Testing a 2-RDM bound against second-order perturbation theory: the π electrons of isoxazole with its C5–H8 bond stretched to 2.15 Å

Isoxazole (C₃H₃NO, SMILES c1cnoc1, with its heavy atoms numbered from the left), with its C5–H8 bond stretched from 1.07 to 2.15 Å. Bond lengths in Å: C2–N 1.30; C1–C5 1.36. We keep 6 electrons in 5 localized RHF/6-31G orbitals, and freeze the other 30. Filled in the mean field: 1 = p(O), 2 = π(C2–N), 3 = π(C1–C5). Empty: 4 = π*(C1–C5), 5 = π*(C2–N).

H = Σ h_pq E_pq + ½ Σ (pq|rs)(E_pq E_rs − δ_qr E_ps), where E_pq = a_p†a_q + b_p†b_q, and a and b annihilate up and down electrons. Our bounds are for this finite model, defined by these rounded integrals, with h_pq = h_qp, (pq|rs) = (qp|rs) = (rs|pq) and all others zero. Repulsion integrals under 15 were replaced by their mean field. All energies are in millihartree.
h11 = −2448, h22 = −2077, h33 = −1951, h44 = −1690, h55 = −1700, h12 = −90, h13 = −82, h14 = −74, h15 = −44, h23 = −51, h24 = 19, h25 = 79, h34 = 78, h35 = −26, h45 = −107
(11|11) = 684, (11|22) = 305, (11|33) = 276, (11|44) = 360, (11|55) = 303, (22|22) = 487, (22|33) = 268, (22|44) = 267, (22|55) = 464, (33|33) = 434, (33|44) = 423, (33|55) = 302, (44|44) = 467, (44|55) = 286, (55|55) = 487
(14|14) = 59, (15|15) = 29, (23|23) = 20, (24|24) = 25, (25|25) = 135, (34|34) = 113, (35|35) = 38, (45|45) = 29
(11|12) = 18, (11|14) = 125, (11|15) = 86, (11|23) = −18, (11|25) = −44, (11|34) = −52, (11|45) = 52, (22|12) = 22, (22|15) = −38, (22|23) = 16, (22|24) = −53, (22|25) = −58, (22|35) = 52, (22|45) = 29, (33|12) = −15, (33|14) = −41, (33|24) = 29, (33|25) = 33, (33|34) = 25, (33|35) = −46, (33|45) = −38, (44|13) = 21, (44|14) = −27, (44|15) = 22, (44|23) = −26, (44|24) = 42, (44|34) = −30, (44|35) = −46, (44|45) = −17, (55|13) = −20, (55|15) = −37, (55|23) = 31, (55|24) = −44, (55|34) = 32, (55|35) = 50
(12|25) = −33, (13|34) = −32, (14|15) = 27, (14|45) = 20, (23|25) = 32, (23|34) = 25, (24|25) = 23, (24|34) = −22, (24|35) = −16, (25|45) = −38, (34|35) = −16, (34|45) = −36, (35|45) = 16

To see why a bound on the energy E of the lowest singlet is loose, we weaken the correlation. Let F = Σ ε_p n_p, where ε is the diagonal of the Fock matrix, and replace H by F + λ(H − F). Does the bound get the energy right to second order in λ, and which conditions make it do so? The variational 2-RDM (two-electron reduced density matrix) lower bound, or bootstrap, is a semidefinite program. Its unknowns are the one- and two-body moments (expectation values), and it minimizes ⟨H⟩ under conditions that the true state meets. The moments that it finds, the minimizer, need not be those of any state. They can be taken real, and averaged over spin rotations. We start with the sum rules ⟨N⟩ = 6, ⟨E_pq N⟩ = 6⟨E_pq⟩ and ⟨S²⟩ = 0, and with ⟨O†O⟩ ≥ 0 for every O that removes two electrons (the P condition), adds two (Q) or moves one (G). At each step we try further conditions, shortlist them by their results, and from that list keep the cheapest that gains at least half as much as the best, as λ → 0 when we aim at weak coupling and otherwise at λ = 1.

For orbital 1, say, α1 = a1†a1, β1 = b1†b1, α1′ = 1 − α1, n1 = E11, m1 = 2 − n1, S1 is its spin, and z1 projects on zero occupation. A configuration lists the number of electrons in each orbital. The upper bound comes from a trial state, here the lowest singlet eigenvector, at −8047.950. Its main configurations, with their weights rounded down, are 22200 91.9%, 20202 3.1%, 22020 2.4%, 20211 0.52%, 21120 0.48%, 21111 0.32%. Numbers are computed in floating point unless they are called proved. Proved bounds are rounded outwards. Unproved energies and gains can be off by 1 in their last digit, as we round them so that they add up. Working uses the printed numbers, an expectation value given without working uses the unrounded moments, and a 0 may be a small number rounded.

The ε_p = h_pp + Σ_i [2(pp|ii) − (pi|pi)], summed over filled i, are −602, −464, −449, 213 and 236. The mean-field determinant has ⟨H⟩ = −7991.
Second-order perturbation theory lowers the energy by λ² times the sum over excitations of a squared matrix element divided by the rise in F. That is 135²/1400 ≈ 13.02 for 22→55, 113²/1324 ≈ 9.64 for 33→44, 59²/1630 ≈ 2.14 for 11→44, 38²/1370 ≈ 1.05 for 33→55, 2·27²/1653 ≈ 0.88 for 11→45, 2·23²/1377 ≈ 0.77 for 22→45, 4·16²/1362 ≈ 0.75 for 23→45, 2·22²/1339 ≈ 0.72 for 23→44 and 1.36 for the rest, which add up to 30.33.

At λ = 1, ½ and ¼, the lowest singlet's energy less the determinant's, divided by λ², is −56.950, −39.041 and −34.049. The gaps that P, Q and G leave, divided by λ², are 4.167, 2.301 and 1.827. Their limit as λ → 0 comes from another semidefinite program, for the first- and second-order changes in the moments, and is 1.568. It isn't zero, so P, Q and G get even the second-order energy wrong.

Step 1. We aim at weak coupling, and look at λ = ¼, with the lowest eigenvector there as the trial state. We show a few of the moments, rounded, in units of 10⁻⁵. We mostly pick ones that differ a lot from the trial state's, or that a test below depends on.
moment | meaning | trial state | minimizer
z3 | π(C1–C5) empty | 65 | 72
m2m3 | holes in π(C2–N) times holes in π(C1–C5) | 10 | 85
m2n5 | holes in π(C2–N) times electrons in π*(C2–N) | 313 | 346
m3n5 | holes in π(C1–C5) times electrons in π*(C2–N) | 29 | 96
n4n5 | electrons in π*(C1–C5) times electrons in π*(C2–N) | 17 | 108
E43² | a pair from π(C1–C5) to π*(C1–C5) | −4800 | −5043
E52² | a pair from π(C2–N) to π*(C2–N) | −5440 | −5687
Against the trial state, the minimizer changes the terms of H that move no electrons by +0.117. Among the others, it saves most on moving a pair from π(C2–N) to π*(C2–N) (−0.083), then a pair from π(C1–C5) to π*(C1–C5) (−0.069), then two electrons from π(C2–N) and π(C1–C5) to π*(C1–C5) and π*(C2–N) (−0.046).
With K = n4 + n5 electrons excited, ⟨K(K − 1)⟩/⟨K⟩ would be 1 for double excitations alone. It is 1.00 in the trial state and 1.54 in the minimizer, whose excitations come in larger bunches.

To leading order, a double excitation's probability is the square of its amplitude, the moment that moves two electrons from given filled to given empty spin orbitals. So the sum of those squares, divided by half the number of excited electrons, should be at most 1 to that order. It is 0.998 in the trial state and 1.054 in the minimizer, which gets more amplitude than it pays for in excited electrons.

To find the numbered tests, we scan thousands of simple inequalities at the minimizer, and pick a few that it breaks, favouring short ones with a large estimated gain.

Erdahl's T2 condition is ⟨O†O + OO†⟩ ≥ 0 for any sum O of products of a creator followed by two annihilators. The three-body terms cancel.
(1) This tests the amplitude for moving two electrons from π(C2–N) and π*(C1–C5) to π(C1–C5) and π*(C2–N) with the T2 operators u = b3†a3a4, v = b3†a2a5 and w = b2†a3a5, writing (u,v) for ⟨u†v + vu†⟩.
(u,u) = ⟨α3β3′α4 + α3′β3α4′⟩ = ⟨α3′ − α3′β3′ − α3′α4 + β3′α4⟩ = 74 − 72 − 74 + 72 = 0
(v,v) = ⟨α2β3′α5 + α2′β3α5′⟩ = ⟨α2′ − α2′β3′ − α2′α5 + β3′α5⟩ = 92 − 22 − 87 + 24 = 7
(w,w) = ⟨β2′α3α5 + β2α3′α5′⟩ = ⟨α3′ − β2′α3′ + β2′α5 − α3′α5⟩ = 74 − 22 + 86 − 24 = 114
(u,v) = ⟨a2†a5†a4a3⟩ = −1
(u,w) = ⟨−a5†b3†b2a4⟩ = −28
(v,w) = ⟨−a3†b3†b2a2⟩ = −29
For O = 6u + 3v + 2w, (O,O) = 36(0) + 9(7) + 4(114) + 36(−1) + 24(−28) + 12(−29) = −537, which is impossible. The trial state gives 97.

T1 is like T2, but for products of three annihilators.
(2) This tests the amplitude for moving a pair from π*(C1–C5) to π*(C2–N) with the T1 operators u = a2a5b5, v = a3a4b5 and w = a2a4b4.
(u,u) = ⟨α2α5β5 + α2′α5′β5′⟩ = ⟨α2′ − α2′α5 − α2′β5 + α5β5⟩ = 92 − 87 − 86 + 89 = 8
(v,v) = ⟨α3α4β5 + α3′α4′β5′⟩ = ⟨α3′ − α3′α4 − α3′β5 + α4β5⟩ = 74 − 74 − 24 + 29 = 5
(w,w) = ⟨α2α4β4 + α2′α4′β4′⟩ = ⟨α2′ − α2′α4 − α2′β4 + α4β4⟩ = 92 − 28 − 27 + 83 = 120
(u,v) = ⟨a2†a5†a4a3⟩ = −1
(u,w) = ⟨a5†b5†b4a4⟩ = 37
(v,w) = ⟨a3†b5†b4a2⟩ = 28
For O = 2u + 2v − w, (O,O) = 4(8) + 4(5) + 120 + 8(−1) − 4(37) − 4(28) = −96, which is impossible. The trial state gives 25.2.

T2′ extends T2 by letting each of its two squares add its own single annihilators, on any of the same orbitals, to O. Braces limit O to some orbitals. Three sets in braces give the orbitals for each of O's three factors. Doublet or quartet limits O to that spin. We can ask that a few orbitals have a positive reduced density matrix, with only the electron numbers and spins that the other orbitals can complete. Its higher moments are new unknowns, shared with any other condition on those orbitals.
A condition's cost is its number of Lagrange multipliers: one for an equation or inequality, and r(r + 1)/2 for each spin block with r rows, which makes 1000 for P, Q and G.
Several candidates are chosen in advance, with each factor on all the filled or all the empty orbitals. They include two blocks of T2′ that we already expect, together, to get the second order right. To search for good orbitals for another condition, we estimate the gains of many choices at the λ that we look at, solve with up to three of the most promising, and list the best at that λ. Other candidates may just take the orbitals of a numbered test. In all we solve with 19 conditions, and list 13.
condition | cost | gap/λ² at 1 | at ½ | at ¼ | as λ → 0
(1) with any coefficients | 6 | 3.785 | 1.319 | 0.810 | 0.614
density matrix of {2,4,5} | 91 | 3.277 | 0.761 | 0.329 | 0.254
T1 on {1,2,3}{1,2,3}{4,5} | 192 | 3.464 | 1.148 | 0.704 | 0.569
T2 on {4,5}†{1,2,3}{1,2,3} | 192 | 4.167 | 2.301 | 1.827 | 1.568
T1 on {2,3,4,5} | 220 | 2.137 | 0.636 | 0.471 | 0.486
T2′ on {1,2,3}†{4,5}{4,5} | 259 | 3.897 | 1.251 | 0.528 | 0.032
T2′ on {2,3}†{2,3}{4,5} | 336 | 3.660 | 0.961 | 0.441 | 0.273
T2′ on {4,5}†{2,3}{4,5} | 336 | 3.400 | 0.837 | 0.393 | 0.209
T2 on {4,5}†{1,2,3}{4,5} | 378 | 3.347 | 0.856 | 0.403 | 0.214
T1 on {2,4,5}{2,4,5}{1,3,4,5} | 379 | 1.894 | 0.557 | 0.449 | 0.471
T2′ on {4,5}†{1,2,3}{1,2,3} | 427 | 4.019 | 1.264 | 0.526 | 0.016
T2′ on {1,2,3}†{4,5}{4,5} plus T2′ on {4,5}†{1,2,3}{1,2,3} | 686 | 3.895 | 1.223 | 0.509 | 0.000
doublet T1 | 820 | 0.617 | 0.101 | 0.033 | 0.034
The cheapest that gets the second order right, to these digits, is T2′ on {1,2,3}†{4,5}{4,5} plus T2′ on {4,5}†{1,2,3}{1,2,3}. We keep (1) with any coefficients.

Step 2. We aim at weak coupling, and look at λ = ¼, with the lowest eigenvector there as the trial state. The unit is now 10⁻⁶.
moment | meaning | trial state | minimizer
z1 | p(O) empty | 152 | 169
m3n5 | holes in π(C1–C5) times electrons in π*(C2–N) | 285 | 683
n4n5 | electrons in π*(C1–C5) times electrons in π*(C2–N) | 169 | 756
S1·S3 | spin correlation of p(O) and π(C1–C5) | 0 | −4
E52² | a pair from π(C2–N) to π*(C2–N) | −54405 | −55046
⟨K(K − 1)⟩/⟨K⟩ is 1.35, against 1.00 in the trial state.

The ratio of squared amplitudes to excited pairs is now 1.021.

(3) X = α1′ + α3′ − β1′ takes integer values, so X(X − 1) ≥ 0.
⟨½X(X − 1)⟩ = ⟨β1′ − α1′β1′ + α1′α3′ − β1′α3′⟩ = 170.6 − 169 + 56.9 − 59.7 = −1.2, which is impossible. The trial state gives 0.84. Mixing in 1.2/2.04 ≈ 59% of the trial state would repair it, so alone it can close at most that much of the gap.

(4) This tests the amplitude for moving a pair from π*(C1–C5) to π*(C2–N) with the T2 operators u = b4†a2a5, v = b4†a3a4 and w = b5†a2a4.
(u,u) = ⟨α2β4′α5 + α2′β4α5′⟩ = ⟨α5 + α2′β4 − α2′α5 − β4α5⟩ = 927 + 174 − 811 − 221 = 69
(v,v) = ⟨α3α4β4′ + α3′α4′β4⟩ = ⟨α4 − α3′α4 + α3′β4 − α4β4⟩ = 845 − 674 + 684 − 782 = 73
(w,w) = ⟨α2α4β5′ + α2′α4′β5⟩ = ⟨α4 − α2′α4 + α2′β5 − α4β5⟩ = 845 − 182 + 808 − 221 = 1250
(u,v) = ⟨a2†a5†a4a3⟩ = 15
(u,w) = ⟨−a5†b5†b4a4⟩ = −378
(v,w) = ⟨−a3†b5†b4a2⟩ = −204
For O = 3u + 2v + w, (O,O) = 9(69) + 4(73) + 1250 + 12(15) + 6(−378) + 4(−204) = −741, which is impossible. The trial state gives 265.

We solve with 14 conditions, and list 10.
condition | cost | gap/λ² at 1 | at ½ | at ¼ | as λ → 0
(3) alone | 1 | 3.785 | 1.319 | 0.807 | 0.608
quartet T1 | 55 | 3.785 | 1.319 | 0.810 | 0.614
T1 on {1,2,3}{4,5}{4,5} | 84 | 3.667 | 1.148 | 0.679 | 0.544
T2 on {4,5}†{2,3}{4,5} | 172 | 3.431 | 0.863 | 0.404 | 0.214
T1 on {1,2,3}{1,2,3}{4,5} | 192 | 3.464 | 1.060 | 0.581 | 0.458
T1 on {2,3,4,5} | 220 | 2.137 | 0.636 | 0.466 | 0.455
T2′ on {1,2,3}†{4,5}{4,5} | 259 | 3.702 | 1.082 | 0.443 | 0.029
T2′ on {4,5}†{4,5}{2,3,5} | 520 | 2.620 | 0.725 | 0.354 | 0.207
T1 on {1,3}{1,2,4,5}{2,3,4,5} | 573 | 1.678 | 0.707 | 0.492 | 0.422
T2′ on {1,2,3}†{4,5}{4,5} plus T2′ on {4,5}†{1,2,3}{1,2,3} | 686 | 3.702 | 1.068 | 0.435 | 0.000
The cheapest that gets the second order right, to these digits, is T2′ on {1,2,3}†{4,5}{4,5} plus T2′ on {4,5}†{1,2,3}{1,2,3}. We keep T2 on {4,5}†{2,3}{4,5}.

Step 3. We aim at full strength, and look at λ = 1. The unit is now 10⁻⁴.
moment | meaning | trial state | minimizer
z3 | π(C1–C5) empty | 264 | 308
m3n5 | holes in π(C1–C5) times electrons in π*(C2–N) | 117 | 393
n4n5 | electrons in π*(C1–C5) times electrons in π*(C2–N) | 161 | 442
E52² | a pair from π(C2–N) to π*(C2–N) | −3524 | −3675
E53² | a pair from π(C1–C5) to π*(C2–N) | −405 | −829
Against the trial state, the minimizer changes the terms of H that move no electrons by +8.21. Among the others, it saves most on moving a pair from π(C2–N) to π*(C2–N) (−2.03), then a pair from π(C1–C5) to π*(C2–N) (−1.61), then a pair from π(C1–C5) to π*(C1–C5) (−1.47).
⟨K(K − 1)⟩/⟨K⟩ is 1.37, against 1.05 in the trial state.

(5) This tests the amplitude for moving two electrons from π(C2–N) and π*(C1–C5) to π(C1–C5) and π*(C2–N) with the T2 operators u = b3†a3a4, v = b2†a3a5 and w = b4†a2a3.
(u,u) = ⟨α3β3′α4 + α3′β3α4′⟩ = ⟨α3′ − α3′β3′ − α3′α4 + β3′α4⟩ = 351 − 308 − 330 + 326 = 39
(v,v) = ⟨β2′α3α5 + β2α3′α5′⟩ = ⟨α3′ − β2′α3′ + β2′α5 − α3′α5⟩ = 351 − 95 + 403 − 105 = 554
(w,w) = ⟨α2α3β4′ + α2′α3′β4⟩ = ⟨1 − α2′ − α3′ − β4 + α2′α3′ + α2′β4 + α3′β4⟩ = 10000 − 474 − 351 − 430 + 73 + 129 + 326 = 9273
(u,v) = ⟨−a5†b3†b2a4⟩ = −130
(u,w) = ⟨a4†b4†b3a2⟩ = 491
(v,w) = ⟨a5†b4†b2a2⟩ = −460
For O = 20u + 4v − w, (O,O) = 400(39) + 16(554) + 9273 + 160(−130) − 40(491) − 8(−460) = −3023, which is impossible. The trial state gives 2308.

We solve with 10 conditions, and list 7.
condition | cost | gap/λ² at 1 | at ½ | at ¼ | as λ → 0
T1 on {1,2,3}{1,2,3}{4,5} | 192 | 3.333 | 0.836 | 0.367 | 0.196
T2 on {2,3,4}†{3}{2,4,5} | 216 | 3.230 | 0.699 | 0.270 | 0.134
T2′ on {1,2,3}†{4,5}{4,5} | 259 | 3.407 | 0.763 | 0.269 | 0.007
density matrix of {2,3,4,5} | 475 | 0.548 | 0.069 | 0.013 | 0.000
T2 on {1,2,3}†{1,2,3}{4,5} | 837 | 3.246 | 0.795 | 0.340 | 0.152
all of T1 | 875 | 0.617 | 0.098 | 0.023 | 0.003
T2 on {3,4,5}†{2,3,4}{2,3,5} | 1074 | 1.684 | 0.253 | 0.061 | 0.024
The cheapest that gets the second order right, to these digits, is the density matrix of {2,3,4,5}. We keep the density matrix of {2,3,4,5}.

Step 4. We aim at full strength, and look at λ = 1.
moment | meaning | trial state | minimizer
m1 | holes in p(O) | 96 | 108
n4 | electrons in π*(C1–C5) | 786 | 805
n5 | electrons in π*(C2–N) | 825 | 843
E51 | an electron from p(O) to π*(C2–N) | 0 | 9
E41² | a pair from p(O) to π*(C1–C5) | −873 | −932
Against the trial state, the minimizer changes the terms of H that move no electrons by +1.78. Among the others, it saves most on moving a pair from p(O) to π*(C1–C5) (−0.35), then an electron from p(O) to π*(C2–N) (−0.33), then a pair from π(C2–N) to π*(C2–N) (−0.23).

We solve with 8 conditions, and list 6.
condition | cost | gap/λ² at 1 | at ½ | at ¼ | as λ → 0
T1 on {1,2,3}{4,5}{4,5} | 84 | 0.548 | 0.069 | 0.013 | 0.000
T2 on {4,5}†{1,2,3}{4,5} | 378 | 0.548 | 0.069 | 0.013 | 0.000
T2′ on {4,5}†{1,2,3}{1,2,3} | 427 | 0.548 | 0.069 | 0.013 | 0.000
all of T1 | 875 | 0.279 | 0.036 | 0.006 | 0.000
quartet T2 | 1275 | 0.217 | 0.017 | 0.002 | 0.000
T2′ on {1,3,4,5}†{1,2}{1,4,5} | 1695 | 0.458 | 0.060 | 0.011 | 0.000
We keep all of T1.

At λ = 1 the gap is now 0.279, and the error in the second-order energy has gone from 1.568 to 0.000. Leaving out each addition in turn would lose 0.000, 0.000, 0.338 and 0.269 at λ = 1. For comparison, P, Q and G would leave 0.617 with all of T1 at a cost of 875, or 0.023 with all of T2′ at a cost of 10455.

For the conditions that we kept, the Lagrange multipliers write H as a constant plus terms with nonnegative expectation values (a sum-of-squares certificate, too long to print). Rounding them and the trial state, checking in exact arithmetic and rounding the result outwards proves −8048.229 ≤ E ≤ −8047.949.
Evaluating the certificate in the trial state shows where the remaining gap is, rounded so as to add up: 0.001 in P, 0.054 in Q, 0.099 in G, 0.054 in the density matrix of {2,3,4,5} and 0.071 in all of T1. The other conditions have under 0.001 each.